Raising a lower bound one three-body moment at a time: one N–H σ bond and one N–O σ bond of hydroxylamine with its N–O bond stretched to 2.50 Å

Hydroxylamine (H₃NO, SMILES NO), with its N–O bond stretched from 1.43 to 2.50 Å. Bond lengths in Å: N–H4 1.02. We keep 4 electrons in 4 atom-centred combinations of RHF/6-31G* orbitals, and freeze the other 14. They are 1 = sp(N→H4), 2 = s(H4), 3 = p(N→O), 4 = p(O→N).

Let a_p and b_p remove an up and a down electron from orbital p, and E_pq = a_p†a_q + b_p†b_q. Then H = Σ h_pq E_pq + ½ Σ (pq|rs) (E_pq E_rs − δ_qr E_ps) is defined by these rounded integrals, with h_pq = h_qp and (pq|rs) = (qp|rs) = (rs|pq). Any others are set to zero. That can drop small repulsion integrals, apart from their mean field, which we add to h. With that and the rounding, this H is only a model of the active space. Energies are in millihartree.
h11 = −2088, h22 = −1498, h33 = −1791, h44 = −1289, h12 = −465, h13 = −53, h14 = 2, h23 = 11, h24 = −7, h34 = −25
(11|11) = 949, (11|22) = 529, (11|33) = 690, (11|44) = 225, (22|22) = 800, (22|33) = 397, (22|44) = 185, (33|33) = 693, (33|44) = 255, (44|44) = 750
(12|12) = 17, (13|13) = 68, (23|23) = 6, (34|34) = 5
(11|12) = 8, (11|14) = −2, (11|24) = −2, (11|34) = −23, (22|12) = 37, (22|13) = −4, (22|23) = −13, (22|24) = −5, (22|34) = −4, (33|12) = −10, (33|13) = 11, (33|23) = 7, (33|34) = −17, (44|13) = 14, (44|23) = 9, (44|34) = −15
(12|23) = −2, (12|34) = 2, (13|14) = −4, (13|23) = 3, (13|34) = 2

E₀ is the lowest energy of this finite-basis H for N↑ = 2 up and N↓ = 2 down electrons. Write u_p = a_p†a_p and d_p = b_p†b_p for the occupations. ⟨H⟩ is linear in the moments, the expectation values of normal-ordered products, which make up the reduced density matrices (RDMs). As H is real, we can take the state to be real, so that a product and its adjoint have the same moment. We also average every state over exchanging up and down, so that ⟨d1⟩ = ⟨u1⟩ and so on. Minimizing ⟨H⟩ over all values of the moments that meet a chosen set of necessary conditions is a semidefinite program, and gives a lower bound (the variational 2-RDM method, or bootstrap).

The N-representability conditions that we impose are:
- Sum rules: ⟨(N↑ − 2)X⟩ = ⟨(N↓ − 2)X⟩ = 0, where X is 1, a_p†a_q or b_p†b_q.
- Products of occupations have the moments of some probability distribution over determinants. Any other moment has the box bounds ±0.5.
- The square O†O has ⟨O†O⟩ ≥ 0 for every real combination O of the operators in a chosen basis, so that their moment matrix ⟨A†B⟩ is positive semidefinite. It has a block for each way of changing N↑ and N↓, up to exchanging them: a†a (with b†b and 1), a†b, aa, ba, a†a†, a†b†, a and a†. Complete blocks give the P (pair), Q (hole pair) and G (particle–hole) conditions.

This H is small enough to diagonalize, so we do that first. To make a trial state, we take the main kets of the exact lowest state, and optimize and round their amplitudes. This trial state, which we don't normalize, gives an upper bound. In its kets, pq creates the singlet pair a_p†b_q† + a_q†b_p†, and pp creates a_p†b_p†.
ψ = 50|11 34⟩ + 49|12 34⟩ + 31|22 34⟩ + 21|11 44⟩ + 16|12 44⟩ + 10|11 33⟩ + 10|12 33⟩ + 8|22 44⟩ + 7|22 33⟩ − 3|11 24⟩ + 3|13 24⟩
Its energy is U ≈ −5215.134, and its correlation energy, counted from the determinant of its most occupied natural orbitals, is 149. The orbitals hold 1.20, 0.80, 0.96 and 1.04 electrons. By the gap we mean U minus the lower bound, and by a gain or loss a rise or fall of the lower bound.

Let T be a product that moves one or two electrons, and let Π project on a pattern of occupations of some spin orbitals that T leaves alone, its spectators. The Cauchy–Schwarz inequality gives |⟨ΠT⟩| ≤ √(⟨ΠT†T⟩⟨ΠTT†⟩), which is the condition from a 2×2 moment matrix. For T = a1†a2, say, T†T = u2(1 − u1) and TT† = u1(1 − u2). So the right side has the probabilities of the determinants that ΠT acts on and leads to, and our distribution gives both. With one spectator for a T that moves two electrons, or two for a T that moves one, the left sides for all the patterns share a single new three-body moment z: the average of T times the spectators' occupations. Each confines z to an interval, and if the intervals don't meet, the minimizer is ruled out.

We start with these operators in the basis:
Complete blocks: aa, ba, a†a†, a†b†
The bound is then −5243.42.

At each step we add one three-body moment with its inequalities. A candidate's conflict is the highest lower end of its intervals minus the lowest upper end, which is never positive in a true state. We work it out for every new moment whose patterns can all occur. Where it is positive, we shortlist the moments with the largest conflicts, the best by a cheap score that uses ψ, and a few at random. We try each candidate by solving again, and keep the best. Those that we show or work through are picked afterwards: the winner, and a random sample of the others. Choices are made before rounding, and ties or very near ties are broken arbitrarily. Gains, losses and computed bounds follow from the rounded gaps, so a very small gain or loss shows as zero. Moments, matrix entries, weights and other diagnostics are each rounded from unrounded values, so they can disagree in the last digits, or show as zero when small. Numbers are computed in floating point unless they are called proved. Proved bounds are rounded outwards, and the windows between them come from the printed numbers, as do percentages. By the minimizer we mean the optimal moments, taken near their analytic centre if they aren't unique.

Step 1. The gap is 28.29. We try 15 candidates, and show 8.
The off-diagonal moments that lower the minimizer's energy most, relative to ψ, are ⟨a3†a4⟩ = 0.35 (0.26 in ψ; coefficient −100 in ⟨H⟩, counting every term with this moment), ⟨u1a3†a4⟩ = 0.24 (0.16 in ψ; coefficient −76 in ⟨H⟩), ⟨d1a3†a4⟩ = 0.22 (0.16 in ψ; coefficient −92 in ⟨H⟩) and ⟨d4a3†a4⟩ = 0.22 (0.16 in ψ; coefficient −60 in ⟨H⟩).
The minimizer's likeliest determinants, leaving out mirror images, have these probabilities (and in ψ): u1u3d2d4 0.15 (0.14), u1u4d2d3 0.14 (0.12), u1u4d1d4 0.11 (0.025), u1u3d1d4 0.10 (0.14), u2u3d2d3 0.035 (0.0028), u2u3d2d4 0.031 (0.055), u1u2d1d2 0.0036 (0.0000).
(a) Take T = a3†a4 and z = ⟨u1d3T⟩. The minimizer has ⟨T⟩ = 0.345 (0.26 in ψ; coefficient −100 in ⟨H⟩), ⟨u1T⟩ = 0.236 (0.16 in ψ; coefficient −76 in ⟨H⟩) and ⟨d3T⟩ = 0.127 (0.096 in ψ; coefficient −68 in ⟨H⟩).
For u1 = 1 and d3 = 1, |z| ≤ √(0.24 × 0.000088) = 0.005.
For u1 = 1 and d3 = 0, |⟨u1T⟩ − z| ≤ √(0.1086 × 0.250) = 0.165, so 0.071 ≤ z ≤ 0.401.
For u1 = 0 and d3 = 1, |⟨d3T⟩ − z| ≤ √(0.185 × 0.0349) = 0.080, so 0.047 ≤ z ≤ 0.207.
For u1 = 0 and d3 = 0, |⟨T⟩ − ⟨u1T⟩ − ⟨d3T⟩ + z| ≤ √(0.000088 × 0.17) = 0.004, so 0.014 ≤ z ≤ 0.022.
The conflict is 0.066, and adding z gains 11.01.
(b) Take T = a1†b3†b4a2 and z = ⟨u3T⟩. The minimizer has ⟨T⟩ = 0.144 (0.112 in ψ; coefficient 8 in ⟨H⟩).
For u3 = 1, |z| ≤ √(0.17 × 0) = 0.000.
For u3 = 0, |⟨T⟩ − z| ≤ √(0 × 0.24) = 0.000, so 0.144 ≤ z ≤ 0.144.
The conflict is 0.144, and adding z gains 12.60.
Other candidates:
T | spectators | conflict | gain
a1†a2 | u3, d4 | 0.039 | 6.99
a3†a4 | u1, d4 | 0.071 | 11.55
a3†a4 | u2, d3 | 0.066 | 11.01
a1†a3†a4a2 | d3 | 0.14 | 10.72
a1†a3†a4a2 | d4 | 0.15 | 10.83
a1†b2†b3a3 | u4 | 0.0012 | 0.02
We keep T = a1†b3†b4a2 with spectator u3.

Step 2. The gap is 15.69. We try 17 candidates, and show 8.
(a) Take T = a3†a4 and z = ⟨u1d4T⟩. The minimizer has ⟨T⟩ = 0.282 (0.258 in ψ; coefficient −100 in ⟨H⟩), ⟨u1T⟩ = 0.220 (0.16 in ψ; coefficient −76 in ⟨H⟩) and ⟨d4T⟩ = 0.179 (0.162 in ψ; coefficient −60 in ⟨H⟩).
For u1 = 1 and d4 = 1, |z| ≤ √(0.0601 × 0.285) = 0.131.
For u1 = 1 and d4 = 0, |⟨u1T⟩ − z| ≤ √(0.248 × 0.0073) = 0.043, so 0.177 ≤ z ≤ 0.263.
For u1 = 0 and d4 = 1, |⟨d4T⟩ − z| ≤ √(0.0108 × 0.167) = 0.042, so 0.137 ≤ z ≤ 0.221.
For u1 = 0 and d4 = 0, |⟨T⟩ − ⟨u1T⟩ − ⟨d4T⟩ + z| ≤ √(0.205 × 0.0161) = 0.057, so 0.060 ≤ z ≤ 0.174.
The conflict is 0.046, and adding z gains 2.67.
(b) Take T = a3†a4 and z = ⟨u2d3T⟩. The minimizer has ⟨T⟩ = 0.282 (0.258 in ψ; coefficient −100 in ⟨H⟩), ⟨u2T⟩ = 0.062 (0.10 in ψ; coefficient −16 in ⟨H⟩) and ⟨d3T⟩ = 0.103 (0.096 in ψ; coefficient −68 in ⟨H⟩).
For u2 = 1 and d3 = 1, |z| ≤ √(0.204 × 0.0161) = 0.057.
For u2 = 1 and d3 = 0, |⟨u2T⟩ − z| ≤ √(0.0110 × 0.167) = 0.043, so 0.019 ≤ z ≤ 0.105.
For u2 = 0 and d3 = 1, |⟨d3T⟩ − z| ≤ √(0.248 × 0.0073) = 0.043, so 0.060 ≤ z ≤ 0.146.
For u2 = 0 and d3 = 0, |⟨T⟩ − ⟨u2T⟩ − ⟨d3T⟩ + z| ≤ √(0.0608 × 0.285) = 0.132, so −0.249 ≤ z ≤ 0.015.
The conflict is 0.045, and adding z gains 2.53.
Other candidates:
T | spectators | conflict | gain
a1†a2 | d1, d4 | 0.0073 | 2.01
a3†a4 | u1, d3 | 0.046 | 2.53
a3†a4 | d2, d4 | 0.021 | 2.07
a1†a3†a4a2 | d4 | 0.030 | 0.64
a1†b3†b1a3 | u2 | 0.024 | 0.53
a1†b3†b1a3 | u4 | 0.024 | 0.53
We keep T = a3†a4 with spectators u1 and d4.

Step 3. The gap is 13.02. We try 19 candidates, and show 8.
Off the diagonal, the energy is lowered most by ⟨u1a3†a4⟩ = 0.190 (0.161 in ψ; coefficient −76 in ⟨H⟩), ⟨d1a3†a4⟩ = 0.182 (0.160 in ψ; coefficient −92 in ⟨H⟩), ⟨a3†a4⟩ = 0.273 (0.258 in ψ; coefficient −100 in ⟨H⟩) and ⟨d4a3†a4⟩ = 0.183 (0.162 in ψ; coefficient −60 in ⟨H⟩).
(a) Take T = a1†a2 and z = ⟨d2d4T⟩. The minimizer has ⟨T⟩ = 0.4746 (0.480 in ψ; coefficient −1860 in ⟨H⟩), ⟨d2T⟩ = 0.1746 (0.181 in ψ; coefficient 148 in ⟨H⟩) and ⟨d4T⟩ = 0.2416 (0.247 in ψ; coefficient 0 in ⟨H⟩).
For d2 = 1 and d4 = 1, |z| ≤ √(0.05089 × 0.1739) = 0.0941.
For d2 = 1 and d4 = 0, |⟨d2T⟩ − z| ≤ √(0.05049 × 0.1222) = 0.0785, so 0.0961 ≤ z ≤ 0.2531.
For d2 = 0 and d4 = 1, |⟨d4T⟩ − z| ≤ √(0.1249 × 0.1807) = 0.1502, so 0.0914 ≤ z ≤ 0.3918.
For d2 = 0 and d4 = 0, |⟨T⟩ − ⟨d2T⟩ − ⟨d4T⟩ + z| ≤ √(0.1718 × 0.1232) = 0.1455, so −0.2039 ≤ z ≤ 0.0871.
The conflict is 0.0090, and adding z gains 2.78.
(b) Take T = a1†a3 and z = ⟨u4d4T⟩. The minimizer has ⟨T⟩ = 0.0128 (0.007 in ψ; coefficient −212 in ⟨H⟩), ⟨u4T⟩ = −0.0015 (−0.0005 in ψ; coefficient 56 in ⟨H⟩) and ⟨d4T⟩ = 0.0103 (0.0080 in ψ; coefficient 56 in ⟨H⟩).
For u4 = 1 and d4 = 1, |z| ≤ √(0 × 0.070) = 0.0000.
For u4 = 1 and d4 = 0, |⟨u4T⟩ − z| ≤ √(0.000545 × 0.235) = 0.0113, so −0.0128 ≤ z ≤ 0.0098.
For u4 = 0 and d4 = 1, |⟨d4T⟩ − z| ≤ √(0.17 × 0) = 0.0000, so 0.0103 ≤ z ≤ 0.0103.
For u4 = 0 and d4 = 0, |⟨T⟩ − ⟨u4T⟩ − ⟨d4T⟩ + z| ≤ √(0.0079 × 0.00144) = 0.0034, so −0.0074 ≤ z ≤ −0.0006.
The conflict is 0.0109, and adding z gains 0.07.
Other candidates:
T | spectators | conflict | gain
a1†a2 | u3, d2 | 0.010 | 0.34
a1†a3 | u2, d4 | 0.011 | 0.07
a2†a3 | u4, d4 | 0.018 | 0.10
a3†a4 | d1, d3 | 0.0077 | 0.86
a1†b3†b2a4 | u2 | 0.0046 | 0.04
a2†b3†b2a3 | u1 | 0.027 | 0.45
We keep T = a1†a2 with spectators d2 and d4.

Step 4. The gap is 10.24. We try 15 candidates, and show 7.
The minimizer's likeliest determinants, leaving out mirror images, have these probabilities (and in ψ): u1u3d2d4 0.14 (0.14), u1u4d2d3 0.14 (0.12), u1u3d1d4 0.13 (0.14), u1u4d1d4 0.048 (0.025), u2u3d2d4 0.047 (0.055), u2u3d2d3 0.013 (0.0028), u1u4d2d4 0.012 (0.015).
(a) Take T = a1†b3†b1a3 and z = ⟨u2T⟩. The minimizer has ⟨T⟩ = −0.039 (−0.016 in ψ; coefficient 136 in ⟨H⟩).
For u2 = 1, |z| ≤ √(0.14 × 0.00017) = 0.005.
For u2 = 0, |⟨T⟩ − z| ≤ √(0.00017 × 0.14) = 0.005, so −0.044 ≤ z ≤ −0.034.
The conflict is 0.029, and adding z gains 1.24.
(b) Take T = a1†b4†b1a4 and z = ⟨u3T⟩. The minimizer has ⟨T⟩ = 0.033 (0.017 in ψ; coefficient 0 in ⟨H⟩).
For u3 = 1, |z| ≤ √(0.00017 × 0.14) = 0.005.
For u3 = 0, |⟨T⟩ − z| ≤ √(0.14 × 0.00017) = 0.005, so 0.028 ≤ z ≤ 0.038.
The conflict is 0.023, and adding z gains 0.05.
Other candidates:
T | spectators | conflict | gain
a1†a2 | u4, d1 | 0.0047 | 0.14
a1†a2 | u4, d2 | 0.0047 | 0.14
a1†b3†b1a3 | u4 | 0.029 | 1.24
a2†b3†b2a3 | u1 | 0.030 | 0.92
a2†b3†b4a3 | u1 | 0.0060 | 0.02
We keep T = a1†b3†b1a3 with spectator u2.

Step 5. The gap is 9.00. We try 16 candidates, and show 10.
Off the diagonal, the energy is lowered most by ⟨a1†a3⟩ = 0.017 (0.007 in ψ; coefficient −212 in ⟨H⟩), ⟨d1a3†a4⟩ = 0.177 (0.160 in ψ; coefficient −92 in ⟨H⟩), ⟨a3†a4⟩ = 0.272 (0.258 in ψ; coefficient −100 in ⟨H⟩) and ⟨u1a3†a4⟩ = 0.178 (0.161 in ψ; coefficient −76 in ⟨H⟩).
Take T = a2†a3 and z = ⟨u1d3T⟩. The minimizer has ⟨T⟩ = −0.0173 (−0.009 in ψ; coefficient 44 in ⟨H⟩), ⟨u1T⟩ = −0.0180 (−0.009 in ψ; coefficient 0 in ⟨H⟩) and ⟨d3T⟩ = 0.0045 (0.000 in ψ; coefficient 28 in ⟨H⟩).
For u1 = 1 and d3 = 1, |z| ≤ √(0.0083 × 0.00097) = 0.0028.
For u1 = 1 and d3 = 0, |⟨u1T⟩ − z| ≤ √(0.270 × 0.000258) = 0.0083, so −0.0263 ≤ z ≤ −0.0097.
For u1 = 0 and d3 = 1, |⟨d3T⟩ − z| ≤ √(0 × 0.19) = 0.0000, so 0.0045 ≤ z ≤ 0.0045.
For u1 = 0 and d3 = 0, |⟨T⟩ − ⟨u1T⟩ − ⟨d3T⟩ + z| ≤ √(0.00097 × 0.0108) = 0.0032, so 0.0006 ≤ z ≤ 0.0070.
The conflict is 0.0142, and adding z gains 0.32.
Other candidates:
T | spectators | conflict | gain
a1†a2 | u3, d1 | 0.0046 | 0.15
a1†a2 | u3, d2 | 0.0046 | 0.15
a1†a3 | u2, d2 | 0.0060 | 0.06
a1†a3 | u4, d2 | 0.0060 | 0.06
a1†a3 | u4, d3 | 0.0047 | 0.14
a1†a3†a4a2 | d3 | 0.022 | 0.06
a1†a3†a4a2 | d4 | 0.022 | 0.06
a2†b3†b4a3 | u1 | 0.018 | 0.12
a2†b3†b4a3 | u4 | 0.018 | 0.12
We keep T = a2†a3 with spectators u1 and d3.

Step 6. The gap is 8.68. We try 19 candidates, and show 10.
(a) Take T = a1†b2†b4a3 and z = ⟨u2T⟩. The minimizer has ⟨T⟩ = 0.0152 (0.000 in ψ; coefficient 0 in ⟨H⟩).
For u2 = 1, |z| ≤ √(0.13 × 0) = 0.0000.
For u2 = 0, |⟨T⟩ − z| ≤ √(0 × 0.14) = 0.0000, so 0.0152 ≤ z ≤ 0.0152.
The conflict is 0.0152, and adding z gains 0.12.
(b) Take T = a2†b3†b4a4 and z = ⟨u3T⟩. The minimizer has ⟨T⟩ = −0.0027 (0.0000 in ψ; coefficient 0 in ⟨H⟩).
For u3 = 1, |z| ≤ √(0 × 0.014) = 0.0000.
For u3 = 0, |⟨T⟩ − z| ≤ √(0.064 × 0) = 0.0000, so −0.0027 ≤ z ≤ −0.0027.
The conflict is 0.0027, and adding z gains 0.01.
Other candidates:
T | spectators | conflict | gain
a1†a2 | u4, d1 | 0.0037 | 0.08
a1†a2 | u4, d2 | 0.0037 | 0.08
a1†b1†b4a3 | u2 | 0.0081 | 0.07
a1†b1†b4a3 | u4 | 0.0081 | 0.07
a1†b2†b4a3 | u4 | 0.015 | 0.12
a1†b3†b4a3 | u2 | 0.010 | 0.03
a2†b3†b4a3 | u1 | 0.014 | 0.07
a2†b3†b4a3 | u4 | 0.014 | 0.07
We keep T = a1†b2†b4a3 with spectator u2.

Step 7. The gap is 8.56. We try 16 candidates, and show 9.
Off the diagonal, the energy is lowered most by ⟨a1†a3⟩ = 0.018 (0.007 in ψ; coefficient −212 in ⟨H⟩), ⟨d1a3†a4⟩ = 0.178 (0.160 in ψ; coefficient −92 in ⟨H⟩), ⟨a3†a4⟩ = 0.271 (0.258 in ψ; coefficient −100 in ⟨H⟩) and ⟨u1a3†a4⟩ = 0.176 (0.161 in ψ; coefficient −76 in ⟨H⟩).
The minimizer's likeliest determinants, leaving out mirror images, have these probabilities (and in ψ): u1u3d2d4 0.14 (0.14), u1u4d2d3 0.14 (0.12), u1u3d1d4 0.13 (0.14), u1u4d1d4 0.052 (0.025), u2u3d2d4 0.048 (0.055), u2u3d2d3 0.014 (0.0028), u1u4d2d4 0.011 (0.015).
(a) Take T = a3†a4 and z = ⟨d1d3T⟩. The minimizer has ⟨T⟩ = 0.2712 (0.258 in ψ; coefficient −100 in ⟨H⟩), ⟨d1T⟩ = 0.1785 (0.160 in ψ; coefficient −92 in ⟨H⟩) and ⟨d3T⟩ = 0.0951 (0.0960 in ψ; coefficient −68 in ⟨H⟩).
For d1 = 1 and d3 = 1, |z| ≤ √(0.2666 × 0.00793) = 0.0460.
For d1 = 1 and d3 = 0, |⟨d1T⟩ − z| ≤ √(0.06444 × 0.2620) = 0.1299, so 0.0486 ≤ z ≤ 0.3084.
For d1 = 0 and d3 = 1, |⟨d3T⟩ − z| ≤ √(0.1833 × 0.01409) = 0.0508, so 0.0443 ≤ z ≤ 0.1459.
For d1 = 0 and d3 = 0, |⟨T⟩ − ⟨d1T⟩ − ⟨d3T⟩ + z| ≤ √(0.01111 × 0.1879) = 0.0457, so −0.0433 ≤ z ≤ 0.0481.
The conflict is 0.0026, and adding z gains 0.01.
(b) Take T = a1†a3†a4a2 and z = ⟨d3T⟩. The minimizer has ⟨T⟩ = 0.114 (0.1148 in ψ; coefficient 8 in ⟨H⟩).
For d3 = 1, |z| ≤ √(0.188 × 0.0079) = 0.039.
For d3 = 0, |⟨T⟩ − z| ≤ √(0.0111 × 0.267) = 0.054, so 0.060 ≤ z ≤ 0.168.
The conflict is 0.021, and adding z gains 0.05.
Other candidates:
T | spectators | conflict | gain
a1†a2 | u3, d1 | 0.0038 | 0.08
a3†a4 | d1, d4 | 0.0033 | 0.02
a3†a4 | d2, d3 | 0.0027 | 0.00
a3†a4 | d2, d4 | 0.0026 | 0.02
a1†b1†b3a2 | d2 | 0.0054 | 0.03
a1†b1†b4a3 | u4 | 0.0088 | 0.07
a1†b2†b4a4 | u2 | 0.0024 | 0.04
We keep T = a1†a2 with spectators u3 and d1.

Step 8. The gap is 8.48. We try 17 candidates, and show 9.
(a) Take T = a3†a4 and z = ⟨d2d3T⟩. The minimizer has ⟨T⟩ = 0.2715 (0.258 in ψ; coefficient −100 in ⟨H⟩), ⟨d2T⟩ = 0.0938 (0.098 in ψ; coefficient −16 in ⟨H⟩) and ⟨d3T⟩ = 0.0955 (0.0960 in ψ; coefficient −68 in ⟨H⟩).
For d2 = 1 and d3 = 1, |z| ≤ √(0.1831 × 0.01430) = 0.0512.
For d2 = 1 and d3 = 0, |⟨d2T⟩ − z| ≤ √(0.01215 × 0.1877) = 0.0478, so 0.0460 ≤ z ≤ 0.1416.
For d2 = 0 and d3 = 1, |⟨d3T⟩ − z| ≤ √(0.2668 × 0.00786) = 0.0458, so 0.0497 ≤ z ≤ 0.1413.
For d2 = 0 and d3 = 0, |⟨T⟩ − ⟨d2T⟩ − ⟨d3T⟩ + z| ≤ √(0.06318 × 0.2622) = 0.1287, so −0.2109 ≤ z ≤ 0.0465.
The conflict is 0.0032, and adding z gains 0.01.
(b) Take T = a1†b1†b4a3 and z = ⟨u4T⟩. The minimizer has ⟨T⟩ = 0.0109 (0.000 in ψ; coefficient −16 in ⟨H⟩).
For u4 = 1, |z| ≤ √(0.000039 × 0.128) = 0.0022.
For u4 = 0, |⟨T⟩ − z| ≤ √(0.048 × 0) = 0.0000, so 0.0109 ≤ z ≤ 0.0109.
The conflict is 0.0087, and adding z gains 0.07.
Other candidates:
T | spectators | conflict | gain
a1†a3†a4a2 | d3 | 0.032 | 0.09
a1†a3†a4a2 | d4 | 0.032 | 0.09
a1†b3†b4a4 | u2 | 0.0015 | 0.02
a2†b3†b2a4 | d1 | 0.0075 | 0.05
a2†b3†b2a4 | d4 | 0.0075 | 0.05
a3†b3†b4a4 | u1 | 0.0049 | 0.28
a3†b3†b4a4 | u2 | 0.0049 | 0.28
We keep T = a3†b3†b4a4 with spectator u1.

Step 9. The gap is 8.20. We try 19 candidates, and show 8.
Off the diagonal, the energy is lowered most by ⟨d1a3†a4⟩ = 0.183 (0.160 in ψ; coefficient −92 in ⟨H⟩), ⟨a1†a3⟩ = 0.016 (0.007 in ψ; coefficient −212 in ⟨H⟩), ⟨u1a3†a4⟩ = 0.183 (0.161 in ψ; coefficient −76 in ⟨H⟩) and ⟨a3†a4⟩ = 0.272 (0.258 in ψ; coefficient −100 in ⟨H⟩).
(a) Take T = a1†b1†b4a3 and z = ⟨u4T⟩. The minimizer has ⟨T⟩ = 0.0112 (0.000 in ψ; coefficient −16 in ⟨H⟩).
For u4 = 1, |z| ≤ √(0.000045 × 0.126) = 0.0024.
For u4 = 0, |⟨T⟩ − z| ≤ √(0.050 × 0.000066) = 0.0018, so 0.0094 ≤ z ≤ 0.0130.
The conflict is 0.0070, and adding z gains 0.07.
(b) Take T = a2†b3†b4a3 and z = ⟨u1T⟩. The minimizer has ⟨T⟩ = −0.0109 (0.000 in ψ; coefficient 0 in ⟨H⟩).
For u1 = 1, |z| ≤ √(0.27 × 0) = 0.0000.
For u1 = 0, |⟨T⟩ − z| ≤ √(0.000043 × 0.191) = 0.0029, so −0.0138 ≤ z ≤ −0.0080.
The conflict is 0.0080, and adding z gains 0.01.
Other candidates:
T | spectators | conflict | gain
a1†a2 | d1, d2 | 0.00055 | 0.03
a1†a3 | u2, d3 | 0.00024 | 0.00
a2†a3 | d2, d3 | 0.00025 | 0.00
a1†b3†b1a4 | d4 | 0.0081 | 0.06
a2†b3†b2a4 | u1 | 0.010 | 0.10
a2†b3†b2a4 | d1 | 0.010 | 0.10
We keep T = a2†b3†b2a4 with spectator d1.

Step 10. The gap is 8.10. We try 15 candidates, and show 8.
The minimizer's likeliest determinants, leaving out mirror images, have these probabilities (and in ψ): u1u3d2d4 0.14 (0.14), u1u4d2d3 0.13 (0.12), u1u3d1d4 0.13 (0.14), u1u4d1d4 0.052 (0.025), u2u3d2d4 0.050 (0.055), u1u4d2d4 0.012 (0.015), u1u3d1d3 0.011 (0.0058).
(a) Take T = a1†a3†a4a2 and z = ⟨d4T⟩. The minimizer has ⟨T⟩ = 0.121 (0.115 in ψ; coefficient 8 in ⟨H⟩).
For d4 = 1, |z| ≤ √(0.0116 × 0.267) = 0.056.
For d4 = 0, |⟨T⟩ − z| ≤ √(0.191 × 0.0108) = 0.045, so 0.076 ≤ z ≤ 0.166.
The conflict is 0.020, and adding z gains 0.05.
(b) Take T = a1†b1†b3a2 and z = ⟨d2T⟩. The minimizer has ⟨T⟩ = 0.0129 (0.005 in ψ; coefficient 0 in ⟨H⟩).
For d2 = 1, |z| ≤ √(0.0600 × 0.00090) = 0.0073.
For d2 = 0, |⟨T⟩ − z| ≤ √(0 × 0.18) = 0.0000, so 0.0129 ≤ z ≤ 0.0129.
The conflict is 0.0056, and adding z gains 0.03.
Other candidates:
T | spectators | conflict | gain
a2†a3 | u1, d1 | 0.0021 | 0.02
a3†a4 | d2, d3 | 0.0011 | 0.00
a1†b2†b3a3 | u2 | 0.0034 | 0.12
a1†b2†b3a3 | d1 | 0.0033 | 0.10
a1†b2†b3a3 | d4 | 0.0033 | 0.10
a2†b4†b3a3 | u1 | 0.00039 | 0.00
We keep T = a1†b2†b3a3 with spectator u2.

With 10 three-body moments, the bound is −5223.11 and the gap is 7.98. We stop here, because our limited search finds no candidate that gains much, though a wider one might. This is what each of the earlier moments is now worth:
T | spectators | gain when added | loss if removed now
a1†b3†b4a2 | u3 | 12.60 | 2.10
a3†a4 | u1, d4 | 2.67 | 2.07
a1†a2 | d2, d4 | 2.78 | 3.95
a1†b3†b1a3 | u2 | 1.24 | 1.51
a2†a3 | u1, d3 | 0.32 | 0.39
a1†b2†b4a3 | u2 | 0.12 | 0.13
a1†a2 | u3, d1 | 0.08 | 0.10
a3†b3†b4a4 | u1 | 0.28 | 0.34
a2†b3†b2a4 | d1 | 0.10 | 0.07
Adding all the 230 other such moments whose patterns can all occur would leave a gap of 7.45.
For comparison, complete P, Q and G conditions with our distribution over determinants but none of these inequalities would leave a gap of 3.61. Adding the T1 and T2 conditions as well, ⟨O†O + OO†⟩ ≥ 0 for every cubic O, would leave 0.993.

The sum-of-squares certificate for the conditions that we chose, rounded to rational numbers and verified in exact arithmetic, proves E₀ ≥ −5223.12.

With the trial state, we have proved −5223.12 ≤ E₀ ≤ −5215.13, a window of 7.99, or 5.4% of ψ's correlation energy. Our earlier diagonalization gave E₀ ≈ −5216.13, so the lower bound is off by 6.99 and the upper by 1.00.